Moment hierarchy for the spin-1/2 Heisenberg model on the centred pyrochlore lattice, J = (0.5, 1)

Spins 1/2 sit on the infinite centred pyrochlore lattice (an extra site inside every tetrahedron). Its 3D cell has six sites (A1 to A4, B1, B2), and A2(0,1,0) is A2 shifted by (0,1,0) cells. Each cell's 20 bonds form two symmetry classes:
class 1, J₁ = 0.5: A1–A2, A1–A2(0,1,0), A1–A3, A1–A3(1,0,0), A1–A4, A1–A4(0,0,−1), A2–A3, A2–A3(1,−1,0), A2–A4, A2–A4(0,−1,−1), A3–A4, A3–A4(−1,0,−1) (making a connected net)
class 2, J₂ = 1: A1–B1, A1–B2, A2–B1(0,−1,0), A2–B2, A3–B1(−1,0,0), A3–B2, A4–B1(0,0,1), A4–B2 (spokes, making a connected net)
H = Σ J Sᵢ·Sⱼ counts each bond once, with ħ = 1. Bound the ground-state energy per site, e.

Bounds and proved ranges are rounded outwards (lower ends down, upper ends up), and a tiny safety margin can shift even round values. Gaps and percentages come from the printed numbers.

Let c₁, c₂ be the means of ⟨S·S⟩ over each class. Then e = c₁ + (4/3)c₂. Squares give a first bound. Their four-spin terms cancel by S×S = iS, and an unbonded pair is given its extreme S·S.
Let S be B1's spin, and L₂ the sum over A1, A2(0,1,0), A3(1,0,0), A4(0,0,−1). For U = −1.5 S − 0.5 L₂ + iS×L₂ and V = 0.8 + S·L₂,
  0 ≤ U†·U + V² = 2.3275 + 4.1 S·L₂ + L₂².
On average S·L₂ = 4c₂ and L₂² = 3 + 12c₁, so 12c₁ + 16.4 c₂ ≥ −5.3275.
At the same site, for U = 0.5 S + 1.5 L₂ + iS×L₂ and V = 0.8 + S·L₂,
  0 ≤ U†·U + V² = 0.8275 + 4.1 S·L₂ + 3L₂².
On average S·L₂ = 4c₂ and L₂² = 3 + 12c₁, so 36c₁ + 16.4 c₂ ≥ −9.8275.
Multiplying by 0.08028 and 0.001016 and adding gives e ≥ −0.43768 + R, with the remainder R = 0.00007 c₁ + 0.00008 c₂ (rounded away from zero). Since c₁ ≥ −3/4 and c₂ ≥ −3/4, R ≥ −0.00012. So e ≥ −0.4378.

Any state bounds e from above. These repeat a unit along the given cell vectors, perhaps with commuting or disjoint gates on top, so that interval arithmetic can evaluate them on the infinite lattice.
optimized unit | repeated by | e ≤
six unentangled spins | (1,0,0) (0,1,0) (0,0,1) | −0.1666
six spins with 20 commuting gates exp(−iθSᶻSᶻ), one a bond, in local axes | (1,0,0) (0,1,0) (0,0,1) | −0.3253
one 12-site cluster | (1,0,0) (0,1,2) (0,1,0) | −0.3309
one 16-site and one 8-site cluster joined by four 4-site gates | (1,0,2) (1,0,0) (1,−2,0) | −0.3530

The matrix ⟨P†Q⟩ over any list of operators is positive semidefinite in every state. A ground state averaged over symmetries keeps its energy, so entries can be equated under translations and 48 point operations, and many vanish or coincide by spin symmetries and time reversal. Optimizing over the remaining entries, or moments, is a semidefinite program, whose dual certificate is verified in interval arithmetic. Lists are centred on A1 and B1, with 1 included, and reach is the sum of an operator's sites' distances from the centre, in bonds. For example, with A1, A2, B1 as sites 0 to 2, the matrix's real part, summed over components, includes
P \ Q | S₀ | S₁ | S₂ | iS₀×S₁ | iS₀×S₂
S₀ | 3/4 | c₁ | c₂ | −c₁ | −c₂
S₁ | c₁ | 3/4 | ⟨S₁·S₂⟩ | c₁ | 0
S₂ | c₂ | ⟨S₁·S₂⟩ | 3/4 | 0 | c₂
iS₀×S₁ | −c₁ | c₁ | 0 | 3/8 − (1/2)c₁ | (1/2)⟨S₁·S₂⟩
iS₀×S₂ | −c₂ | 0 | c₂ | (1/2)⟨S₁·S₂⟩ | 3/8 − (1/2)c₂

rung | operators added (how many at each centre) | moments | e ≥ | relative gap to −0.3530 | uncertified c₁, c₂ | seconds
1 | Sᵢ to reach 1 (9+5) | 6 | −0.5001 | 42% | 0.00, −0.38 | <0.1
2 | Sᵢ to reach 3 (99+69) | 72 | −0.5001 | 42% | 0.00, −0.38 | <0.1
3 | Sᵢ·Sⱼ on bonds to reach 4 (80+50) | 188 | −0.4277 | 21% | −0.12, −0.23 | 0.2
4 | Sᵢ×Sⱼ on bonds to reach 3 (44+26) | 283 | −0.4068 | 15% | −0.06, −0.26 | 0.5
5 | rank-2 SᵢSⱼ on bonds to reach 4 (80+50) | 404 | −0.4068 | 15% | −0.06, −0.26 | 0.5
6 | products of spins two steps apart to reach 2 (120+48) | 833 | −0.4049 | 15% | −0.06, −0.26 | 2
7 | three-spin products to reach 2 (112+24) | 1145 | −0.3935 | 11% | −0.07, −0.24 | 3
8 | Sᵢ·Sⱼ on bonds to reach 7 (416+302); Sᵢ×Sⱼ on bonds to reach 5 (152+98); rank-2 SᵢSⱼ on bonds to reach 7 (416+302); three-spin products to reach 3 (240+104) | 5036 | −0.3860 | 9.3% | −0.05, −0.25 | 110
Rank 2 is the symmetric traceless part of the tensor product, and pairs two steps apart get all three products. Three-spin products live on connected triples, as Sᵢ(Sⱼ·Sₖ) and Sᵢ·(Sⱼ×Sₖ). The levels of a 5-site simplex require 6c₁ + 4c₂ ≥ −1.5, but rung 3 has −1.64. Rung 4 has −1.40.

Starting from rung 7's −0.3935, each group of operators is either dropped or extended by one shell, and the extensions' gains were used to choose rung 8:
operators | e ≥ if dropped | next reach (how many) | moments | e ≥ if extended
Sᵢ | −0.3994 | 4 (207+153) | 1892 | −0.3935
Sᵢ·Sⱼ on bonds | −0.3936 | 5 (152+98) | 1429 | −0.3924
Sᵢ×Sⱼ on bonds | −0.3999 | 4 (80+50) | 1145 | −0.3930
rank-2 SᵢSⱼ on bonds | −0.3935 | 5 (152+98) | 1988 | −0.3935
products of spins two steps apart | −0.3936 | 3 (336+192) | 2314 | −0.3930
three-spin products | −0.4049 | 3 (240+104) | 1568 | −0.3883
Dropping three-spin products costs most, 0.0114 or 28% of that rung's gap. Of the extensions that were run, that of three-spin products gains most, 0.0052 or 13% of that rung's gap. Adding Sᵢ·Sⱼ on bonds gained 0.0724 at first, but only 0.0001 of that is lost by dropping them now.

Rung 8 raises the −0.4378 worked out above to −0.3860, with a separate certificate that isn't printed. So −0.3860 ≤ e ≤ −0.3530, which is 0.1864 to 0.2194 below the unentangled state's −0.1666. Minimizing and maximizing a mean under rung 7 and e ≤ −0.3530 bounds it too.
symmetry-averaged mean | rung 8, uncertified | best trial state | proved range
c₁ | −0.053 | −0.033 | −0.140 to 0.045
c₂ | −0.250 | −0.240 | −0.299 to −0.159
S·S on A1–B1(−1,0,0) (2 steps) | −0.027 | not run | −0.128 to 0.119
S·S on A1–A2(1,0,0) (2 steps) | 0.024 | not run | −0.151 to 0.147
S·S on A1–A1(1,−1,0) (3 steps) | 0.005 | not run | ≥ −0.299
S·S on A1–B1(1,−1,0) (3 steps) | −0.007 | not run | −0.193 to 0.142
S·S on A1–B1(1,−1,1) (4 steps) | 0.015 | not run | not run

At other values of J₁, rung 7 and a state with commuting gates, its repeating unit and angles chosen afresh for each row, give these bounds, beside the rung's uncertified means:
J₁ | e ≥ | e ≤ | relative gap | c₁ | c₂ | S·S on A1–B1(−1,0,0)
−0.1 | −0.5226 | −0.5057 | 3.3% | 0.22 | −0.36 | −0.17
0.1 | −0.4357 | −0.4186 | 4.1% | 0.21 | −0.36 | −0.15
0.3 | −0.3736 | −0.3342 | 12% | −0.01 | −0.27 | −0.004
0.7 | −0.4276 | −0.3491 | 22% | −0.10 | −0.22 | 0.02
0.9 | −0.4710 | −0.3760 | 25% | −0.12 | −0.19 | 0.02
1.3 | −0.5776 | −0.4363 | 32% | −0.15 | −0.15 | 0.02